A quantum dot of 24 unit cubes in three layers

Layer 1:
· A · ·
B C D E
F G H I

Layer 2:
· J · ·
K L M N
O P Q R

Layer 3:
· · · ·
S T U V
W X · ·

Layers are stacked along z, with x to the right and y up the page. Bound the lowest eigenvalue λ of the continuum −∇² in the union of A to X, with ψ = 0 on its surface. Then bound the probabilities of some well-occupied cubes.

Bounds, including those on probabilities, are rounded outwards (lower ones down, upper ones up). Gaps and the probabilities' ranges come from the printed bounds.

Enlarging the dot lowers λ, so the enclosing 4×3×3 box gives λ ≥ π²(1/16 + 1/9 + 1/9) ≥ 2.810. The ball of the same volume 24, with a radius just under 1.7895, lies lower too (Faber–Krahn), so λ ≥ π²/1.7895² ≥ 3.082. Along a wall-to-wall chord of length ℓ, the kinetic energy is at least π²/ℓ² per unit probability. Summed over the axis-parallel chords through a point, 1/ℓ² is 1/16 + 1/9 + 1/9 = 41/144 in C, G, L and P; 1/16 + 1/9 + 1/4 = 61/144 in B, D, E, F, K, M, N, O, S and T; 1/16 + 1/4 + 1/4 = 9/16 in H, I, Q and R; 1/9 + 1/4 + 1/4 = 11/18 in W and X; 1/16 + 1/9 + 1 = 169/144 in U and V; 1/9 + 1/4 + 1 = 49/36 in A and J. So λ ≥ 41π²/144 ≥ 2.810.

A plane section, which costs at least its own lowest level (certified separately), can replace two of the chords. Each cube then pays for its section and for the chord normal to it.

normal | sections and their lower bounds | a cheapest cube | λ ≥
x | ACGJLPTX 2.72; BFKOSW 3.56; DHMQU, EINRV 4.69 | C: 2.72 + π²/16 | 3.33
y | BCDEKLMNSTUV 1.71; FGHIOPQRWX 2.53; AJ 12.33 | C: 1.71 + π²/9 | 2.80
z | ABCDEFGHI, JKLMNOPQR 2.88; STUVWX 4.69 | B: 2.88 + π²/9 | 3.97

The inscribed 4×2×2 box BCDEFGHIKLMNOPQR gives λ ≤ 9π²/16 ≤ 5.552. A better trial state mixes the normalized ground states of four boxes, each extended by zero: u₁ on BCDEFGHIKLMNOPQR (4×2×2, level 5.552), u₂ on BCFGKLOPSTWX (2×2×3, level 6.032), u₃ on BCDEKLMNSTUV (4×1×3, level 11.59) and u₄ on ACGJLP (1×3×2, level 13.44). Where they overlap, (∫uᵢuⱼ, ∫∇uᵢ·∇uⱼ) is (0.486, 2.04) for u₁u₂ and u₁u₃; (0.469, 1.97) for u₁u₄; (0.360, 1.51) for u₂u₃; (0.394, 1.84) for u₂u₄; (0.336, 0.946) for u₃u₄. These are rounded to the safe side, and ψ = 10u₁ + 6u₂ + u₃ + u₄ has ∫ψ² ≥ 225.14 and ∫|∇ψ|² ≤ 1164.474, so λ ≤ 5.173.

Hersch's method gives each shared face its own number p, and adds p∫ψ² over that face to the energy on one side and −p∫ψ² on the other, which changes nothing in total. Each cube then separates into intervals with these Robin coefficients at their ends (∞ at walls), and λ is at least the lowest cube's level. The table gives each interval's two coefficients and its ground state, with rounded constants and coordinates measured within the cube, and adds up the exact levels, each rounded down.

cube | x ends: ground state | y | z | level ≥
A | (∞, ∞): sin(πx) | (−2.6, ∞): sinh(2.57(1−y)) | (∞, −0.6): sin(1.05z) | 9.86 − 6.61 + 1.10 = 4.35
B | (∞, −1): x | (0.3, ∞): sin(1.74(1−y)) | (∞, −0.5): sin(1.17z) | 3.03 + 1.35 = 4.38
C | (1, 0.5): cos(1.14x − 0.72) | (0.1, 2.6): sin(1.22(1−y) + 0.44) | (∞, −0.4): sin(1.26z) | 1.29 + 1.47 + 1.59 = 4.35
D | (−0.5, 1): 1 + 1.00(1−x) | (0.1, ∞): sin(1.63(1−y)) | (∞, −0.3): sin(1.35z) | 2.66 + 1.82 = 4.48
E | (−1, ∞): (1−x) | (0, ∞): cos(πy/2) | (∞, −0.2): sin(1.43z) | 2.46 + 2.05 = 4.51
F | (∞, −0.5): sin(1.17x) | (∞, −0.3): sin(1.35y) | (∞, −0.5): sin(1.17z) | 1.35 + 1.82 + 1.35 = 4.52
G | (0.5, 0.1): cos(0.734x − 0.60) | (∞, −0.1): sin(1.50y) | (∞, −0.4): sin(1.26z) | 0.53 + 2.26 + 1.59 = 4.38
H | (−0.1, 1): cos(0.781x + 0.13) | (∞, −0.1): sin(1.50y) | (∞, −0.4): sin(1.26z) | 0.60 + 2.26 + 1.59 = 4.45
I | (−1, ∞): (1−x) | (∞, 0): sin(πy/2) | (∞, −0.2): sin(1.43z) | 2.46 + 2.05 = 4.51
J | (∞, ∞): sin(πx) | (−3, ∞): sinh(2.98(1−y)) | (0.6, ∞): sin(1.88(1−z)) | 9.86 − 8.91 + 3.53 = 4.48
K | (∞, −0.8): sin(0.759x) | (0.1, ∞): sin(1.63(1−y)) | (0.5, 0.8): cos(1.08z − 0.44) | 0.57 + 2.66 + 1.15 = 4.38
L | (0.8, 0.8): cos(1.19x − 0.59) | (0.2, 3): sin(1.31(1−y) + 0.41) | (0.4, 1.1): cos(1.12z − 0.34) | 1.40 + 1.71 + 1.25 = 4.36
M | (−0.8, 1.1): sinh(0.727(1−x) + 0.79) | (0.5, ∞): sin(1.84(1−y)) | (0.3, 2): sin(1.25(1−z) + 0.56) | −0.53 + 3.37 + 1.55 = 4.39
N | (−1.1, ∞): sinh(0.553(1−x)) | (0.4, ∞): sin(1.79(1−y)) | (0.2, 2.4): sin(1.25(1−z) + 0.48) | −0.31 + 3.20 + 1.56 = 4.45
O | (∞, −0.6): sin(1.05x) | (∞, −0.1): sin(1.50y) | (0.5, 0.6): cos(1.00z − 0.46) | 1.10 + 2.26 + 1.00 = 4.36
P | (0.6, 0.6): cos(1.04x − 0.52) | (∞, −0.2): sin(1.43y) | (0.4, 1.2): cos(1.14z − 0.34) | 1.08 + 2.05 + 1.31 = 4.44
Q | (−0.6, 1): sinh(0.420(1−x) + 0.45) | (∞, −0.5): sin(1.17y) | (0.4, ∞): sin(1.79(1−z)) | −0.18 + 1.35 + 3.20 = 4.37
R | (−1, ∞): (1−x) | (∞, −0.4): sin(1.26y) | (0.2, ∞): sin(1.69(1−z)) | 1.59 + 2.85 = 4.44
S | (∞, −0.5): sin(1.17x) | (0, ∞): cos(πy/2) | (−0.8, ∞): sin(0.759(1−z)) | 1.35 + 2.46 + 0.57 = 4.38
T | (0.5, 1.3): cos(1.21x − 0.39) | (0.5, ∞): sin(1.84(1−y)) | (−1.1, ∞): sinh(0.553(1−z)) | 1.46 + 3.37 − 0.31 = 4.52
U | (−1.3, 0.9): cosh(1.34(1−x) + 0.82) | (∞, ∞): sin(πy) | (−2, ∞): sinh(1.92(1−z)) | −1.79 + 9.86 − 3.67 = 4.40
V | (−0.9, ∞): sin(0.542(1−x)) | (∞, ∞): sin(πy) | (−2.4, ∞): sinh(2.36(1−z)) | 0.29 + 9.86 − 5.56 = 4.59
W | (∞, −0.7): sin(0.921x) | (∞, 0): sin(πy/2) | (−0.6, ∞): sin(1.05(1−z)) | 0.84 + 2.46 + 1.10 = 4.40
X | (0.7, ∞): sin(1.92(1−x)) | (∞, −0.5): sin(1.17y) | (−1.2, ∞): sinh(0.790(1−z)) | 3.68 + 1.35 − 0.63 = 4.40

Hence λ ≥ 4.35, set by A and C, which beats the planes' 3.97. Subdividing tightens this. Each row below uses the optimal p on its grid for the lower bound, and Rayleigh–Ritz with piecewise triquadratic functions for the upper one. Graded parts grow as 1:3:5 from both ends.

parts per side | numbers p | functions | lower | upper | gap/upper | time
1 | 43 | 95 | 4.41 | 4.73 | 6.8% | 10 ms
2 equal | 460 | 1111 | 4.49 | 4.68 | 4.1% | 70 ms
4 equal | 4144 | 10511 | 4.569 | 4.656 | 1.9% | 1.3 s
4 graded | 4144 | 10511 | 4.591 | 4.650 | 1.3% | 1.5 s
6 graded | 14508 | 37415 | 4.616 | 4.647 | 0.67% | 15 s

Add a potential ±v where the ground state has probability P. As a trial state it gives λ(±v) ≤ λ ± vP, so with λ ≤ 4.647, Hersch's lower bounds on λ(+v) and λ(−v) confine P.

place | v | λ(+v) ≥ | λ(−v) ≥ | proved range of P | best trial state
L | 2 | 4.939 | 4.131 | 14.6% to 25.8% | 19.6%
P | 2 | 4.838 | 4.267 | 9.5% to 19.0% | 14.2%
C | 2 | 4.752 | 4.370 | 5.2% to 13.9% | 9.4%